When does a Dirac level dive? Critical couplings of a Coulomb field with a cubic cap in two dimensions

In the continuum in two dimensions (ħ = c = 1, unit mass), the radial Dirac equations are G′ + κG/r = (1 + E − V)F and F′ − κF/r = (1 − E + V)G. Here V = −ζf, with f = (4 − r³/0.001)/0.3 for r < 0.1 and 1/r beyond. For κ = −1/2, 1/2 and −3/2, bound the ζ at which the lowest level reaches the lower continuum, E = −1. Errors are relative to that ζ.

Bounds are rounded outwards (lower ones down, upper ones up). Errors come from the printed numbers.

At E = −1, eliminating F leaves the form ∫[(G′ + κG/r)²/(ζf) + (2 − ζf)G²] dr, which is positive until the level dives. Completing the square with any y(r) gives ζ ≥ inf L, where L = (2 + y′ − 2κy/r)/((1 + y²)f). Setting the form to zero for a trial G, with averages in G², gives ζ ≤ (1 + √(1 + PK))/P, with P = ⟨f⟩ and K = ⟨(G′/G + κ/r)²/f⟩. From a simple start, and with coefficients from convex optimization, each step adds the term that does best and can be rounded and proved in interval arithmetic, with near ties going to the shorter formula. A few of the others, picked by rank, are compared with it, using unrounded and uncertified optima. The tables give L at a few radii, the lower bound's error, and the time to round and prove it. Errors are measured from the middle of a validated node count's interval.

Take κ = −1/2.
1. With y = 0.8, L = (2 + 0.8/r)/(1.64f) ≥ 0.606, tightest at r ≈ 0.095.
2. Adding r/√(0.04 + r²) removes 83% of the error. That gain would be 98% as large with e^(−5r) and 53% with 1/(0.05 + r). The constant drops out. With y = 1.31r/√(0.04 + r²), y′ + y/r = 6.55(2 + 25r²)/(1 + 25r²)^(3/2) and L ≥ 0.92, tightest at r ≈ 0.089 and 0.34.
A node count gives 0.9844 < ζ < 0.9845.
step | L(0.02) | L(0.064) | L(0.16) | L(0.41) | L(1) | error | time
1 | 1.925 | 0.710 | 0.683 | 0.988 | 1.707 | 38% | 10 ms
2 | 1.106 | 0.962 | 0.981 | 0.932 | 1.258 | 6.5% | 40 ms
G = √r e^(−4.2r) has P ≈ 6.13309 and K = ⟨4.2²/f⟩ ≈ 4.27561, so ζ ≤ 1.014 (3.0%).

Take κ = 1/2.
1. With y = −0.8, L = (2 + 0.8/r)/(1.64f) ≥ 0.6, tightest at r ≈ 0.095.
2. Adding 1/r removes 84% of the error. That gain would be 99% as large with 1/(0.005 + r). With y = 0.23 − 0.127/r, y′ − y/r = −0.23/r + 0.254/r² and L ≥ 1.17, tightest at r ≈ 0, 0.082 and 0.32.
3. Adding r e^(−5r) removes 40% of the error. That gain would be 97% as large with r/(0.04 + r²). With y = 0.6 − 0.123/r − 4.3r e^(−5r), y′ − y/r = −0.6/r + 0.246/r² + 21.5r e^(−5r) and L ≥ 1.212, tightest at r ≈ 0.094 and 0.21.
A node count gives 1.2756 < ζ < 1.2757.
step | L(0.01) | L(0.057) | L(0.13) | L(0.36) | L(1) | error | time
1 | 3.75 | 0.77 | 0.65 | 0.93 | 1.71 | 53% | 10 ms
2 | 1.21 | 1.20 | 1.27 | 1.18 | 2.00 | 8.3% | 80 ms
3 | 1.298 | 1.327 | 1.238 | 1.264 | 1.491 | 5.0% | 60 ms
G = r^(3/2) e^(−7r) has P ≈ 4.51528 and K = ⟨(2/r − 7)²/f⟩ ≈ 5.61358, so ζ ≤ 1.359 (6.5%). G = r³ e^(−15r^(1/3)) has P ≈ 3.82047 and K = ⟨(3.5/r − 5/r^(2/3))²/f⟩ ≈ 3.77235, so ζ ≤ 1.290 (1.1%).

Take κ = −3/2.
1. With y = 0.9, L = (2 + 2.7/r)/(1.81f) ≥ 1.6, tightest at r ≈ 0.098.
2. Adding r/(0.0025 + r²) removes 79% of the error. That gain would be 96% as large with r/√(0.04 + r²). With y = 1.54 − 0.108r/(0.0025 + r²), y′ + 3y/r = 4.62/r − 172.8(1 + 200r²)/(1 + 400r²)² and L ≥ 1.857, tightest at r ≈ 0.087 and 0.36.
3. Adding r/(0.0001 + r²) removes 37% of the error. That gain would be 98% as large with r/(0.05 + r). With y = 1.44 − 0.076r/(0.0025 + r²) − 0.019r/(0.0001 + r²), y′ + 3y/r = 4.32/r − 121.6(1 + 200r²)/(1 + 400r²)² − 760(1 + 5000r²)/(1 + 10000r²)² and L ≥ 1.882, tightest at r ≈ 0.092 and 0.31.
A node count gives 1.92378 < ζ < 1.92379.
step | L(0.04) | L(0.09) | L(0.18) | L(0.38) | L(1) | error | time
1 | 2.93 | 1.62 | 1.69 | 1.91 | 2.60 | 17% | 8 ms
2 | 2.015 | 1.860 | 1.926 | 1.858 | 2.099 | 3.5% | 0.1 s
3 | 1.911 | 1.883 | 1.921 | 1.889 | 2.182 | 2.2% | 0.2 s
G = r^(3/2) e^(−9.5r) has P ≈ 5.92656 and K = ⟨9.5²/f⟩ ≈ 19.1330, so ζ ≤ 1.974 (2.6%). G = r³ e^(−17r^(1/3)) has P ≈ 5.32093 and K = ⟨(1.5/r − 17/(3r^(2/3)))²/f⟩ ≈ 15.9971, so ζ ≤ 1.9321 (0.43%).

The local and trial bounds alone prove that κ = −1/2 dives before κ = 1/2, and prove that κ = 1/2 dives before κ = −3/2.